Two strictly correlated electrons in a triple dot

In the continuous plane, the density ρ is a sum of normalized Gaussians ∝ exp(−a|r − R|²) with centres R on the z axis: weight 0.8 with a = 1 at z = 0, weight 0.4 with a = 0.5 at z = 2 and weight 0.8 with a = 0.5 at z = 6. At distance d the two electrons repel with 1/d. V is the least mean repulsion of any plan, a joint distribution of their positions with density ρ.

Bounds on V are rounded outwards (lower ones down, upper ones up). Percentages come from the printed numbers.

Let s be the distance from the z axis. Each electron has ⟨z⟩ = 2.8, a variance of 8.16 in z, and ⟨s²⟩ = 0.800. The mean d² is at most 4(8.16 + 0.800), which would need a fixed centre of mass. As 1/d is falling and convex in d², V ≥ 0.1670, which misses by 11% of V (in percentages, the best upper bound below stands for V). Independent electrons would repel by 0.570 (uncertified).

Putting them on opposite sides of the axis keeps ρ and maximizes d² = (z − z′)² + (s + s′)², which leaves a transport problem in the half-plane of (z, s). On a mesh, a plan that pairs cells gives an upper bound. A bilinear Kantorovich potential with u(r) + u(r′) ≤ 1/d everywhere gives V ≥ ∫ρu. Both allow for the curvature of 1/d, at most 2/d³, inside the cells, and for the density beyond the mesh.
cells | V ≥ | V ≤ | gap/V | time
18×6 | 0.1759 | 0.1892 | 7.1% | 0.2 s
30×10 | 0.18480 | 0.18780 | 1.6% | 0.5 s
48×16 | 0.18650 | 0.18742 | 0.49% | 4 s
72×24 | 0.18691 | 0.18727 | 0.19% | 38 s
108×36 | 0.187052 | 0.187213 | 0.086% | 430 s

Moving the dots, with their shapes fixed (72×24 cells):
centres | V ≥ | V ≤
0, 0.5, 1.5 | 0.3986 | 0.4001
0, 1, 3 | 0.3031 | 0.3040
0, 3, 9 | 0.1345 | 0.1349

The rest is uncertified, from the finest mesh. For an electron at a given z, the table has the density per unit length, the mean number to its left, its partner's mean position and distance, u on and off the axis, and half the Hartree potential on the axis, which an independent partner would give. Only the potentials' slopes are comparable.
z | per length | number to the left | partner's z | distance | u, s = 0 | u, s = 0.7 | ½v_H
−1 | 0.17 | 0.06 | 2.9 | 4.1 | 0.102 | 0.095 | 0.59
0 | 0.47 | 0.41 | 5.3 | 5.6 | 0.138 | 0.135 | 0.89
1 | 0.26 | 0.80 | 6.3 | 5.8 | 0.166 | 0.163 | 0.74
2 | 0.17 | 1.00 | 5.3 | 5.5 | 0.193 | 0.188 | 0.57
3 | 0.10 | 1.14 | −0.7 | 4.2 | 0.148 | 0.140 | 0.48
4 | 0.06 | 1.21 | −0.5 | 4.9 | 0.096 | 0.092 | 0.45
5 | 0.20 | 1.33 | −0.2 | 5.5 | 0.059 | 0.056 | 0.55
6 | 0.32 | 1.60 | 0.3 | 5.9 | 0.028 | 0.026 | 0.62
7 | 0.19 | 1.87 | 1.1 | 6.0 | 0.001 | −0.001 | 0.49

The plan has a correlation coefficient of −0.68 along the axis and −0.88 across it. Its mean d² is 30.364, against the limit of 35.8, and d has mean 5.4609 and spread 0.74. With 0.80 electrons below z = 1, both lie on one side of it with probability 0.20; the least possible is 0.20, and independence gives 0.52.